The anatomy of a DQG certificate for SiP at 2.9 Å, (9e, 8o)

The bond is stretched from 1.98 to 2.9 Å. H is the Coulomb Hamiltonian of 9 electrons in the 8 natural orbitals of a ²B₂ CASSCF/cc-pVTZ solution, with 10 inner orbitals (6 a₁, 2 b₁, 2 b₂) kept full. This finite model is defined by its integrals in double precision, and its lower bounds say nothing about the continuum.

Orbitals (C2v labels; main atomic weights):
1 (a₁): P 3sσ
2 (a₁): Si 3sσ
3 (a₁): σ; P 3p 51%, Si 3p 45%
4 (b₁): π; P 3p 54%, Si 3p 46%
5 (b₂): P 3pπ
6 (b₁): π*; Si 3p 54%, P 3p 46%
7 (a₁): σ*; Si 3p 53%, P 3p 41%
8 (b₂): Si 3pπ

The determinant Φ with occupations |22221000⟩ and unpaired spins up lies at −629.4896 hartree. E is H's lowest doublet eigenvalue, in millihartree (mEh) from there, and −E will be called the correlation energy. Which spin and symmetry blocks of the D, Q and G conditions carry the lower bound, and which squares hold its slack?

Energy bounds are rounded outwards (lower ones down, upper ones up). The gaps and percentages that follow come from the printed numbers, except the channels' shares in Φ and Ψ, which are rounded to add up to 100%.

⟨H⟩ is linear in the one- and two-electron density matrices (the moments), so its minimum under conditions that every state obeys is a lower bound, here certified in interval arithmetic. The minimizing moments are called the optimum. With annihilators a, occupations n = a†a and their total N, ⟨B†B⟩ ≥ 0 for any linear combination B of monomials aa (D), a†a† (Q) or a†a (G). For aaa (T1) or a†aa (T2), the three-electron terms cancel in ⟨B†B + BB†⟩ ≥ 0. T2′ is ⟨B†B + CC†⟩ ≥ 0, where C is of type a†aa and B adds single annihilators to it. The moments are averaged over the doublet (Φ's and Ψ's below, too), and obey the sum rules ⟨S²⟩ = 3/4 and ⟨X(N − 9)⟩ = 0 for X = 1 or a†a. So the 9 electrons form 12 singlet and 24 triplet pairs, and the 7 holes 15/2 and 27/2. The singlet operators are P(p,q) = (a_p↑a_q↓ + a_q↑a_p↓)/√2, P(p,p) = a_p↑a_p↓ and C(p,q) = (a†_p↑a_q↑ + a†_p↓a_q↓)/√2, and the triplets are represented by R(p,q) = a_p↑a_q↑ and M(p,q) = a†_p↑a_q↓. Each condition thus splits into a singlet and a triplet channel, which are matrices with a row for each operator.

Full CI (588 ²B₂ functions) gives a state Ψ with the leading weights |22221000⟩ 0.616, |22201200⟩ 0.140, |22211100⟩ 0.112, |22111110⟩ 0.032, |22021020⟩ 0.022, |22001220⟩ 0.013 and occupations 1.996, 1.951, 1.845, 1.512, 0.996, 0.491, 0.149, 0.061. Another doublet lies only about 40 mEh higher, so an optimum may resemble a mixture of states more than Ψ. Ψ proves E ≤ −130.41 and is numerically exact, so a lower bound's gap to that is its own slack. DQG gives E ≥ −153.2 in 0.09 s, a gap of 22.79 mEh, or 17% of the correlation energy.

The multipliers found write H − L = Σ w B†B, with L the bound and w ≥ 0 in mEh, up to the sum rules and the spin average. So in Φ the squares add up to −L = 153.2 mEh. These are the largest, with the leading terms of each normalized B (all such details are uncertified).
block | terms of B that annihilate Φ | its other terms | w | ⟨B†B⟩ in Φ | product
G singlet A₁ | 0.47 C(3,7) − 0.40 C(8,8) − 0.37 C(4,6) + … | −0.36 C(2,2) + 0.28 C(5,5) − 0.27 C(6,4) + 0.24 C(1,1) + 0.16 C(7,3) + … | 813 | 0.098 | 79.7
Q singlet A₁ | 0.87 P†(2,2) − 0.31 P†(2,3) + 0.16 P†(4,6) + … | 0.19 P†(8,8) + 0.11 P†(6,6) + 0.10 P†(7,7) − 0.04 P†(5,8) | 341 | 0.058 | 19.8
Q singlet A₁ | 0.93 P†(1,1) + 0.18 P†(5,5) + 0.14 P†(1,2) + … | 0.09 P†(6,6) + 0.08 P†(7,7) + 0.04 P†(5,8) + … | 508 | 0.016 | 8.13
G singlet B₂ | 0.78 C(2,8) + 0.40 C(1,5) − 0.31 C(3,8) + … | 0.17 C(8,2) − 0.09 C(8,3) − 0.07 C(5,3) + 0.06 C(5,1) − 0.04 C(7,5) + … | 128 | 0.042 | 5.38
That is 74% of the sum.

In Ψ they add up to the gap, and the bound would be exact if every B annihilated Ψ. These are the largest there.
block | terms of B that annihilate Φ | its other terms | w | ⟨B†B⟩ in Ψ | product
G singlet A₁ | 0.47 C(3,7) − 0.40 C(8,8) − 0.37 C(4,6) + … | −0.36 C(2,2) + 0.28 C(5,5) − 0.27 C(6,4) + 0.24 C(1,1) + 0.16 C(7,3) + … | 813 | 0.0033 | 2.68
Q singlet A₁ | 0.87 P†(2,2) − 0.31 P†(2,3) + 0.16 P†(4,6) + … | 0.19 P†(8,8) + 0.11 P†(6,6) + 0.10 P†(7,7) − 0.04 P†(5,8) | 341 | 0.0052 | 1.77
G singlet B₁ | 0.58 C(2,6) + 0.53 C(2,4) − 0.33 C(6,7) + … | 0.08 C(6,2) − 0.05 C(7,4) + 0.04 C(6,1) + … | 118 | 0.014 | 1.65
G triplet A₁ | 0.67 M(7,7) + 0.38 M(6,6) + 0.34 M(5,8) + … | 0.05 M(5,5) + 0.04 M(8,5) + 0.03 M(7,3) + 0.02 M(7,2) + 0.01 M(6,4) | 94.2 | 0.015 | 1.41
That is 33% of the sum.

Each channel's share of those two sums, over all its squares before rounding, and the bound without it:
channel | rows | in Φ | in Ψ | E ≥ without it | factor on the gap
D singlet | 36 | 10% | 8% | −159.2 | ×1.26
D triplet | 28 | < 1% | 3% | −153.3 | ×1.00
Q singlet | 36 | 21% | 20% | −201.0 | ×3.10
Q triplet | 28 | < 1% | 3% | −153.4 | ×1.01
G singlet | 64 | 65% | 49% | −1225 | ×48.0
G triplet | 64 | 4% | 17% | −169.0 | ×1.69

Without the G singlet, the optimum violates G, for example on orbitals 3 [σ], 4 [π], 6 [π*] and 7 [σ*]. Take B₁ = a†₆↑a₄↑, B₂ = a†₄↓a₆↓ and B₃ = a†₃↑a₇↑.
rounded mean of | Ψ | optimum
B₁†B₁ = n₄↑(1−n₆↑) = n₄↑ − n₄↑n₆↑ | 0.706 | 0.326
B₂†B₂ = (1−n₄↓)n₆↓ = n₆↓ − n₄↓n₆↓ | 0.195 | 0.242
B₃†B₃ = (1−n₃↑)n₇↑ = n₇↑ − n₃↑n₇↑ | 0.057 | 0.185
B₁†B₂ = a†₄↑a₆↑a†₄↓a₆↓ = a†₄↑a†₄↓a₆↓a₆↑ | −0.330 | −0.370
B₁†B₃ = a†₄↑a₆↑a†₃↑a₇↑ = −a†₃↑a†₄↑a₇↑a₆↑ | 0.008 | 0.277
B₂†B₃ = a†₆↓a₄↓a†₃↑a₇↑ = −a†₃↑a†₆↓a₇↑a₄↓ | −0.001 | 0.179
For B = B₁ + B₂ − B₃, the last column gives ⟨B†B⟩ = 0.326 + 0.242 + 0.185 − 2×0.370 − 2×0.277 − 2×0.179 = −0.899, against 0.284 in Ψ.

Without the Q singlet, the optimum violates Q, for example on orbitals 1 [P 3sσ] and 5 [P 3pπ]. Take B₁ = a†₁↑a†₁↓ and B₂ = a†₅↑a†₅↓.
rounded mean of | Ψ | optimum
B₁†B₁ = (1−n₁↑)(1−n₁↓) = 1 − n₁↑ − n₁↓ + n₁↑n₁↓ | 0.001 | 0.032
B₂†B₂ = (1−n₅↑)(1−n₅↓) = 1 − n₅↑ − n₅↓ + n₅↑n₅↓ | 0.005 | −0.024
B₁†B₂ = a₁↓a₁↑a†₅↑a†₅↓ = a†₅↑a†₅↓a₁↓a₁↑ | −0.001 | −0.112
The last column's −0.024 for B₂ is already impossible, and the cross term makes it worse. For B = B₁ + B₂, ⟨B†B⟩ = 0.032 − 0.024 − 2×0.112 = −0.216, against 0.004 in Ψ.

Without the G triplet, the optimum violates G, for example on orbital 2 [Si 3sσ]. For B = a†₂↑a₂↓, B†B = (1−n₂↑)n₂↓ = n₂↓ − n₂↑n₂↓ has the mean 0.008 in Ψ, but −0.072 in that optimum.

Without the D singlet, the optimum violates D, for example on orbitals 4 [π] and 6 [π*]. Take B₁ = a₄↓a₄↑ and B₂ = a₆↓a₆↑.
rounded mean of | Ψ | optimum
B₁†B₁ = n₄↑n₄↓ | 0.676 | 0.557
B₂†B₂ = n₆↑n₆↓ | 0.166 | 0.106
B₁†B₂ = a†₄↑a†₄↓a₆↓a₆↑ | −0.330 | −0.312
In the last column the cross term's size exceeds the Cauchy–Schwarz limit √(0.557×0.106) = 0.243. For B = B₁ + 2B₂, ⟨B†B⟩ = 0.557 + 4×0.106 − 4×0.312 = −0.267, against 0.020 in Ψ.

Dropping a single symmetry block of G gives these lower bounds, and factors on the gap.
symmetry | rows | singlet | triplet
A₁ | 24 | −1221 (×47.9) | −168.7 (×1.68)
A₂ | 8 | −154.5 (×1.06) | −153.2 (×1.00)
B₁ | 16 | −158.5 (×1.23) | −153.2 (×1.00)
B₂ | 16 | −158.1 (×1.22) | −153.2 (×1.00)

Adding three-index channels to DQG, one at a time:
added | rows | E ≥ | gap closed | seconds
T1 doublet | 168 | −143.50 | 43% | 0.2
T1 quartet | 56 | −152.1 | 4.8% | 0.1
T2′ doublet | 520 | −132.91 | 89% | 1.0
T2′ quartet | 224 | −144.63 | 38% | 0.2
all four | 968 | −132.87 | 89% | 1.4